Finite-size gap criteria for a 6-state chain with a matrix-product ground state

On an infinite chain with the states |0⟩, |1⟩, |2⟩, |3⟩, |4⟩, |5⟩, Ω has amplitudes ⋯A(s₁)A(s₂)⋯, where
A(0) = [[0,0,0], [0,0,0], [1,0,0]]
A(1) = [[0,0,0], [1,0,0], [0,2,0]]
A(2) = [[0,2,0], [0,0,0], [0,0,0]]
A(3) = [[0,0,1], [0,0,0], [0,0,0]]
A(4) = [[1,0,0], [0,1,0], [0,0,1]]
A(5) = [[0,0,0], [2,0,0], [0,0,0]]
In H = Σhᵢ, each h projects 2 adjacent sites on the kernel of their density matrix in Ω. Bound the bulk gap Δ.

All bounds are rounded outwards (lower ones down, upper ones up). The percentage width comes from the printed bounds, as does the percentage after “at least”, which is rounded down.

The entries of A(s₁)A(s₂) give the 2-site states that occur in Ω:
(1,1): 2|21⟩ + 4|25⟩ + |30⟩ + |44⟩
(1,2): 2|24⟩ + 2|31⟩ + 2|42⟩
(1,3): |34⟩ + |43⟩
(2,1): |14⟩ + |41⟩ + 2|45⟩ + 2|54⟩
(2,2): 2|12⟩ + |44⟩ + 4|52⟩
(2,3): |13⟩ + 2|53⟩
(3,1): |04⟩ + 2|11⟩ + 4|15⟩ + |40⟩
(3,2): 2|02⟩ + 2|14⟩ + 2|41⟩
(3,3): |03⟩ + |44⟩
They span 9 of 36 dimensions. Products of length 2 span all 3×3 matrices and 3 sites have exactly 9 zero-energy states. So on any longer stretch those differ only by their end indices, and Ω is the infinite chain's only one. The range of h is the orthogonal complement, spanned by these vectors:
|00⟩; |01⟩; |05⟩; |10⟩; |20⟩; |22⟩; |23⟩; |32⟩; |33⟩; |35⟩; |50⟩; |51⟩; |55⟩
|14⟩ − |41⟩; |45⟩ − |54⟩; 2|02⟩ − |14⟩ − |41⟩ + |45⟩
2|12⟩ − |52⟩; 2|21⟩ − |25⟩; |21⟩ − 2|30⟩; 2|03⟩ + |12⟩ + |21⟩ − 2|44⟩
|04⟩ − |40⟩; |04⟩ − |11⟩ + |40⟩; |04⟩ + |11⟩ − |15⟩ + |40⟩
2|13⟩ − |53⟩
|24⟩ − |31⟩; |24⟩ − |42⟩
|34⟩ − |43⟩

H² is H plus anticommutators, and only those of overlapping terms can be negative. Projectors obey {h₁,h₂} ≥ −c(h₁ + h₂), where c² is the largest eigenvalue x < 1 of h₁h₂. Its distinct blocks with such an x above 0:
On the 20 states connected to |002⟩ h₁ and h₂ have ranks 16 and 16; (143x − 2)(x − 1)¹²(276848x³ − 62216x² + 1279x − 2) = 0; x = 0.202
On the 28 states connected to |003⟩ h₁ and h₂ have ranks 20 and 20; x = 0.365
On the 7 states connected to |004⟩ h₁ and h₂ have ranks 6 and 6; (484x − 1)(x − 1)⁵ = 0; x = 1/484
On the 27 states connected to |022⟩ h₁ and h₂ have ranks 17 and 17; x = 0.474
On the 7 states connected to |023⟩ h₁ and h₂ have ranks 4 and 4; (13x − 2)(4x − 1)(x − 1)² = 0; x = 1/4
On the 33 states connected to |024⟩ h₁ and h₂ have ranks 22 and 23; x = 0.640
On the 19 states connected to |032⟩ h₁ and h₂ have ranks 13 and 13; x = 0.670
On the 18 states connected to |033⟩ h₁ and h₂ have ranks 13 and 12; x = 0.629
On the 5 states connected to |234⟩ h₁ and h₂ have ranks 4 and 3; (30x − 7)(x − 1)² = 0; x = 7/30
On the 4 states connected to |324⟩ h₁ and h₂ have ranks 3 and 3; (6x − 1)(x − 1)² = 0; x = 1/6
On the 3 states connected to |334⟩ h₁ and h₂ have ranks 2 and 2; (4x − 1)(x − 1) = 0; x = 1/4
So c ≤ 0.819: H² ≥ (1 − 2c)H has coefficient −0.638 and fails.

Finite-size criteria. Let εₘ be the least nonzero level of m consecutive terms. Here ε₃ ≥ 0.1585, so for weights wⱼ the translates of (Σwⱼhⱼ)² sum to at least ε₃(Σwⱼ)²H/3, by Cauchy–Schwarz. That sum counts the products of terms n apart with weight qₙ = Σwⱼwⱼ₊ₙ. Compared with q₁H², it lacks only products of commuting terms, which are ≥ 0, and h² = h bounds its excess.
Knabe's flat weights: w = (1, 1, 1), q = (3, 2, 1), so 2H² + H ≥ (3²/3)·0.1585H, which is empty unless ε₃ > 1/3.
Gosset and Mozgunov's j(m + 1 − j): w = (3, 4, 3), q = (34, 24, 9), so 24H² + 10H ≥ (10²/3)·0.1585H, which is empty unless ε₃ > 3/10.

The transfer map E(X) = ΣA(s)XA(s)ᵀ is [[1,4,1], [5,1,0], [1,4,1]] on X₁₁,X₂₂,X₃₃, [[1,0], [2,1]] on X₁₂,X₂₃ (likewise transposed) and 1 on X₁₃ (likewise transposed). From (x + 3)x(x − 1)⁶(x − 6) = 0 its top eigenvalue is λ = 6, with left eigenvector L = diag(25, 24, 5) and right R = diag(1, 1, 1). The next in modulus is −3, so the correlation length is 1.44.

One site has density matrix [[5,0,0,0,0,0], [0,44,0,0,0,48], [0,0,100,0,0,0], [0,0,0,25,0,0], [0,0,0,0,54,0], [0,48,0,0,0,96]]/324. A single mode Σₓe^(ikx)(Oₓ − ⟨O⟩)Ω is orthogonal to Ω, so Δ is at most its energy f/S, where f and S are the Fourier sums over all x of ⟨O₀†HOₓ⟩ and of the connected Cₓ = ⟨O₀†Oₓ⟩. Cₓ and S come from unrounded values. The 9 best distinct bounds from the |s⟩⟨t|, with k the best multiple of π/2 or π/3 for each O:
O | ⟨O⟩ | C₀, C₁, C₂ | f | k | S | Δ ≤
|2⟩⟨2| | 25/81 | 0.213, −625/6561, 500/6561 | 0.0986 − (25/729) cos k | π | 0.709 | 0.188
|2⟩⟨3| | 0 | 25/324, 0, 0 | 0.0749 − (25/2916) cos k | 0 | 25/324 | 0.860
|3⟩⟨2| | 0 | 25/81, 0, 0 | 0.2964 − (25/486) cos k | 0 | 25/81 | 0.794
|3⟩⟨3| | 25/324 | 0.0712, −0.00595, −25/6561 | 0.06064 − (25/1944) cos k | π/2 | 0.07730 | 0.785
|4⟩⟨1| | 0 | 11/81, 11/486, 4/729 | 0.153 + 0.0113 cos k | 0 | 79/405 | 0.843
|4⟩⟨2| | 0 | 25/81, 25/486, 25/2916 | 0.311 + 0.0490 cos k | 0 | 35/81 | 0.834
|4⟩⟨4| | 1/6 | 5/36, 0, 0 | 0.188 − 0.0898 cos k | 0 | 5/36 | 0.708
|5⟩⟨1| | 4/27 | 83/729, −16/729, 8/729 | 0.1565 − (22/1053) cos k | π | 49/243 | 0.880
|5⟩⟨5| | 8/27 | 152/729, −64/729, 32/729 | 0.170 − (16/351) cos k | π | 136/243 | 0.386
Optimizing a plane wave of one tensor B that replaces the A's on 1, 2 sites (45, 270 parameters, 0.2 s) gives Δ ≤ 0.107, 0.0971 at k = π.

The lower bounds from each length follow, but no length makes a finite-size criterion positive. A semidefinite program also finds a γ for which H² − γH splits into positive m-term pieces and positive distant products, so Δ ≥ γ.
m | largest matrix | εₘ ≥ | unknowns in the program | γ | seconds
2 | 33 | 0.1814 | 40 | fails (≈ −0.27) | 0.2
3 | 171 | 0.1585 | 1838 | 0.0788 | 8

So 0.0788 ≤ Δ ≤ 0.0971, a width of 19% of the upper bound. The level ε₃ exceeds Δ by at least 63%.

Multiplying A(1) by t and rebuilding h gives these brackets, from γ on 3 terms and B on 1 site:
t | correlation length | Δ
1/3 | 1.94 | 0.0734 to 0.0996
1/2 | 1.85 | 0.0772 to 0.104
1 | 1.44 | 0.0788 to 0.107
2 | 1.16 | 0.0526 to 0.0935
3 | 1.72 | 0.0214 to 0.0549